The ground-state spin of Fe₄Cu₄ as a ring of 7 with one edge capped

Sites 1, 2, 5, 8 are Fe³⁺ (s = 5/2); sites 3, 4, 6, 7 are Cu²⁺ (s = 1/2). H = Σ J Sᵢ·Sⱼ over 9 bonds (model values, cm⁻¹):
J = 60 on 1–7, 2–3, 4–5, 5–6
J = 50 on 1–2, 1–8, 2–8
J = 20 on 3–4, 6–7
Without diagonalizing, which total spin from 0 to 12 has the least energy E(S)? M is the total Sᶻ.

Bounds are rounded outwards (lower ones down, upper ones up). Differences and the percentage come from the printed bounds.

Lieb–Mattis fails on the loop 1–2–8–1, with its 3 antiferromagnetic bonds. A best collinear state turns 3, 5, 7, 8 down and frustrates 1–2, for an energy −1247.5 + 2×312.5 = −622.5 and |M| = 0.

S(A) sums the spins on the sites A, and a ⊗ b → c gives the sizes of two spins and of their sum. In a coupled state Sᵢ acts as gᵢS(A) (projection theorem), with g = 1 at first. Joining A to B adds the energy K times the product S(A)·S(B), where K = Σ J gᵢgⱼ over the bonds between them:
  Align S(4,6) to 1: g = 1/2.
  S₁ with S₇, 5/2 ⊗ 1/2 → 2: product (6 − 8.75 − 0.75)/2 = −1.75, K = 60, energy −105; g scales by (8.75 − 1.75)/6 = 7/6 and −1/6.
  S(4,6) with S₅, 1 ⊗ 5/2 → 3/2: product (3.75 − 2 − 8.75)/2 = −3.5, K = 2×60×(1/2) = 60, energy −210; g scales by (2 − 3.5)/3.75 = −2/5 and 7/5.
  S₂ with S₃, 5/2 ⊗ 1/2 → 2: product (6 − 8.75 − 0.75)/2 = −1.75, K = 60, energy −105; g scales by (8.75 − 1.75)/6 = 7/6 and −1/6.
  S(1,7) with S(2,3), 2 ⊗ 2 → 2: product (6 − 6 − 6)/2 = −3, K = 50×(7/6)×(7/6) = 1225/18, energy −1225/6; g scales by 1/2 and 1/2.
  S(1,2,3,7) with S₈, 2 ⊗ 5/2 → 1/2: product (0.75 − 6 − 8.75)/2 = −7, K = 2×50×(7/12) = 175/3, energy −1225/3; g scales by (6 − 7)/0.75 = −4/3 and 7/3.
  S(1,2,3,7,8) with S(4,5,6), 1/2 ⊗ 3/2 → 2: product (6 − 0.75 − 3.75)/2 = 0.75, K = 2×20×(−1/5)×(1/9) = −8/9, energy −2/3.
So min E ≤ −2×105 − 210 − 1225/6 − 1225/3 − 2/3 = −6199/6, with S = 2. A matrix-product state certifies E(2) ≤ −1039.4. Any sector with a lower bound above that is out.

Split H − 75M into solvable pieces, whose minima add up to a lower bound. M′ is a piece's own M:
  40 S₁·S₇ is least at 5/2 ⊗ 1/2 → 2: 40×(−1.75) = −70; likewise S₂·S₃
  20 S₃·S(2,4) is least at 1/2 ⊗ 3 → 5/2: 20×(−2) = −40; likewise S₇·S(1,6)
  60 S₅·S(4,6) − 75M′ is least at 5/2 ⊗ 1 → 3/2: 60×(−3.5) − 75×(3/2) = −322.5
  25 S(1,2,8)² − 75M′ is least at spin 1/2: 25×0.75 − 75×(1/2) = −18.75
Bonds in several pieces get their full J: 40 + 20 = 60 on 1–7 (and bonds equivalent by symmetry). The pieces' fields total 75 on 1, 2, 4, 5, 6, 8; 0 on 3, 7. The field missing on single spins costs at most 2×75×(1/2) = 75. Subtract the squares' s(s+1) terms, 656.25. The sum is −2×70 − 2×40 − 322.5 − 18.75 − 75 − 656.25 = −1292.5, so at M = S, E(S) ≥ −1292.5 + 75S. That reaches −1039.4 at S ≈ 3.37, and excludes S ≥ 4.

A moment bound minimizes ⟨H⟩ requiring only ⟨O†O⟩ ≥ 0 for spin polynomials O of a given degree (at degree 3, scalars and vectors on connected sites), and that S² acts as S(S+1) in the moments used. Optimality adds two facts about a sector's lowest state: ⟨[H, Sᵢ·Sⱼ×Sₖ]⟩ = 0, and ⟨[O, [H, O]]⟩ ≥ 0 for O = Σ c Sᵢ·Sⱼ. Certified bounds on E(S) (costs are for S = 2), with a dash where one wasn't run:
S | multiplets | degree 1 (16 moments, <0.1 s) ≥ | degree 2 (176, <0.1 s) ≥ | + optimality (176, 0.2 s) ≥ | + degree 3 (430, 0.3 s) ≥ | trial ≤
0 | 78 | −1253.6 | −983.1 | – | – | –
1 | 216 | −1276.1 | −1037.0 | −1036.7 | −1035.9 | −1035.8
2 | 312 | −1285.5 | −1041.2 | −1040.8 | −1039.6 | −1039.4
3 | 360 | −1237.9 | −991.1 | −990.2 | −987.9 | −987.7
The spins not listed are already excluded.

Degree 1 removes none; degree 2 removes S = 0, 1 and 3. E(2) is enclosed to 0.2 cm⁻¹ (0.019% of 1039.4). So the ground state has S = 2, and not the collinear 0. The lowest level of another spin lies between −1035.9 + 1039.4 = 3.5 and −1035.8 + 1039.6 = 3.8 cm⁻¹ higher.

Uncertified mean ⟨Sᶻᵢ⟩ at M = S = 2 in the last relaxation (trial state in brackets): −0.46 (−0.46) on {1,2}, 0.12 (0.12) on {3,7}, −0.31 (−0.30) on {4,6}, 2.11 (2.11) on {5}, 1.17 (1.17) on {8}. Over all sites they add up to M, apart from rounding.